Ground-state bootstrap of a loop of three Josephson junctions

Superconducting islands 1 and 2 and the ground, 0, are joined by the junctions 1–0, 1–2 (flux phase π/2) and 2–0 (area 0.5). A junction of the default area, 1, has capacitance C and Josephson energy 3, in units of e²/2C. H = 4nᵀc⁻¹n + V, where c is the capacitance matrix in units of C, nⱼ = −i ∂/∂φⱼ counts Cooper pairs, with no cut-off, and
  V = −3 cos φ₁ − 1.5 cos φ₂ + 3 sin(φ₁ − φ₂).
Bound the ground energy E₀ on both sides.

Bounds, including derived ones, are rounded outwards (lower ones down, upper ones up). Gaps and growth factors come from the printed numbers.

Here c = [2, −1; −1, 1.5], so the charging energy is 3n₁² + 4n₁n₂ + 4n₂². For an angle θ, write i[H, θ] = 2κm with [θ, m] = i, and V′ = i[m, V]. The stationarity of m sin tθ is the recursion 2κt⟨m cos tθ m⟩ = ⟨V′ sin tθ⟩ − ½κt³⟨cos tθ⟩. For instance, at t = 1:
  θ = φ₁: κ = 3, m = (3n₁ + 2n₂)/3, V′ = 3 sin φ₁ + sin φ₂ + cos(φ₁ − φ₂)
    ⟨m cos θ m⟩ = (3 − 3⟨cos φ₁⟩ + ⟨sin φ₂⟩ − 3⟨cos 2φ₁⟩ − ⟨cos(φ₁ + φ₂)⟩ + ⟨cos(φ₁ − φ₂)⟩ + ⟨sin(2φ₁ − φ₂)⟩)/12
  θ = φ₁ − φ₂: κ = 3, m = (n₁ − 2n₂)/3, V′ = sin φ₁ − sin φ₂ + 3 cos(φ₁ − φ₂)
    ⟨m cos θ m⟩ = (⟨cos φ₁⟩ + ⟨cos φ₂⟩ − 3⟨cos(φ₁ − φ₂)⟩ − ⟨cos(2φ₁ − φ₂)⟩ − ⟨cos(φ₁ − 2φ₂)⟩ + 3⟨sin(2φ₁ − 2φ₂)⟩)/12
  θ = φ₂: κ = 4, m = 0.5n₁ + n₂, V′ = 1.5 sin φ₁ + 1.5 sin φ₂ − 1.5 cos(φ₁ − φ₂)
    ⟨m cos θ m⟩ = (3 − 3⟨sin φ₁⟩ − 8⟨cos φ₂⟩ − 3⟨cos(φ₁ + φ₂)⟩ + 3⟨cos(φ₁ − φ₂)⟩ − 3⟨cos 2φ₂⟩ + 3⟨sin(φ₁ − 2φ₂)⟩)/32

For a real periodic F, H is the local energy ε = (H exp F)/exp F plus a positive form in the operators ∂ⱼ − ∂ⱼF. Take
  F = 0.5 cos φ₁ + 0.2 cos φ₂ − 0.5 sin(φ₁ − φ₂)
  ∂₁F = −0.5 sin φ₁ − 0.5 cos(φ₁ − φ₂)
  ∂₂F = −0.2 sin φ₂ + 0.5 cos(φ₁ − φ₂)
  ε = −0.83 − 1.5 cos φ₁ + 0.2 sin φ₁ − 0.7 cos φ₂ − 0.25 sin φ₂ + 0.375 cos 2φ₁ + 0.2 cos(φ₁ + φ₂) − 0.2 cos(φ₁ − φ₂) + 1.5 sin(φ₁ − φ₂) + 0.08 cos 2φ₂ − 0.25 sin(2φ₁ − φ₂) − 0.2 sin(φ₁ − 2φ₂) − 0.375 cos(2φ₁ − 2φ₂)
A sum of squares proves ε ≥ −3.37, so E₀ ≥ −3.37. With more harmonics,
  F = 0.65 cos φ₁ + 0.23 cos φ₂ + 0.02 sin φ₂ − 0.03 cos 2φ₁ − 0.65 sin(φ₁ − φ₂) + 0.03 cos(2φ₁ − 2φ₂)
  ε = −1.3849 − 0.959 cos φ₁ + 0.299 sin φ₁ − 0.58 cos φ₂ − 0.3425 sin φ₂ + 0.27375 cos 2φ₁ + 0.299 cos(φ₁ + φ₂) + 0.065 sin(φ₁ + φ₂) − 0.299 cos(φ₁ − φ₂) + 0.959 sin(φ₁ − φ₂) + 0.1086 cos 2φ₂ + 0.0184 sin 2φ₂ − 0.117 cos 3φ₁ − 0.0276 cos(2φ₁ + φ₂) − 0.0024 sin(2φ₁ + φ₂) − 0.4273 sin(2φ₁ − φ₂) − 0.065 cos(φ₁ − 2φ₂) − 0.299 sin(φ₁ − 2φ₂) + 0.0054 cos 4φ₁ + 0.039 sin(3φ₁ − φ₂) − 0.27375 cos(2φ₁ − 2φ₂) + 0.039 cos(3φ₁ − 2φ₂) + 0.0276 cos(2φ₁ − 3φ₂) − 0.0024 sin(2φ₁ − 3φ₂) − 0.0036 cos(4φ₁ − 2φ₂) − 0.117 sin(3φ₁ − 3φ₂) + 0.0054 cos(4φ₁ − 4φ₂)
Now ε ≥ −2.98, so E₀ ≥ −2.98.

At level L, an operator O combines products of up to L of V's exponentials, and of up to L − 1 with one nⱼ. Every state has ⟨O†O⟩ ≥ 0, and the ground state is stationary and has ⟨O†[H, O]⟩ ≥ 0 too. The least and greatest ⟨H⟩ that they allow bound E₀, by exactly checked semidefinite duals. The gap is from the lower bound to the best trial energy, relative to the energy gained from V, −E₀ ≈ 2.57.

L | operators | lower, from ⟨O†O⟩ alone | lower | upper | gap | seconds
1 | 9 | −3.10 | −2.93 | none | 0.14 | 0.06
2 | 33 | −2.619 | −2.5715 | −1.38 | 0.0019 | 1

Trial states give E₀ ≤ −1.87 (a product state) and E₀ ≤ −2.5667 (all |nⱼ| ≤ 15). With constraints left out at level 2:

restriction | lower | distance from the best trial energy grows by
no exponential multiplies an nⱼ | −2.664 | ×20
only multiples of one term's angle | −2.578 | ×2.4
⟨O†[H, O]⟩ ≥ 0 only at level 1, stationarity kept | −2.615 | ×10
no new operator uses φ₁ | −2.634 | ×14
no new operator uses φ₂ | −2.588 | ×4.4

The constraints bound other means too. The last two columns are uncertified.

mean of | certified at level 2, with ⟨H⟩ ≤ the trial energy | an optimum of ⟨O†O⟩ ≥ 0 at level 1 | product state
cos φ₁ | [0.600, 0.629] | 0.64 | 0.66
sin(φ₁ − φ₂) | [−0.629, −0.600] | −0.64 | −0.31
cos φ₂ | [0.330, 0.349] | 0.36 | 0.37
n₁² | [0.425, 0.463] | 0.35 | 0.32
n₁n₂ | [−0.237, −0.208] | −0.17 | 0 within 10⁻⁴
cos(φ₁ − φ₂) | [0.193, 0.208] | 0.22 | 0.18
n₂² | [0.279, 0.315] | 0.23 | 0.16

With a flux phase of 0 on junction 1–2 instead, level 2 and a trial state put E₀ in [−3.0888, −3.0812], lower by at least 0.509. With a flux phase of π on junction 1–2 instead, level 2 and a trial state put E₀ in [−1.8253, −1.8236], higher by at least 0.741. Second-order perturbation theory gives −3.281, which is provably too low. The harmonic approximation min V + ½Σω, with min V ≈ −6.606 and ω ≈ 4.40, 4.73, gives −2.041, which is provably too high.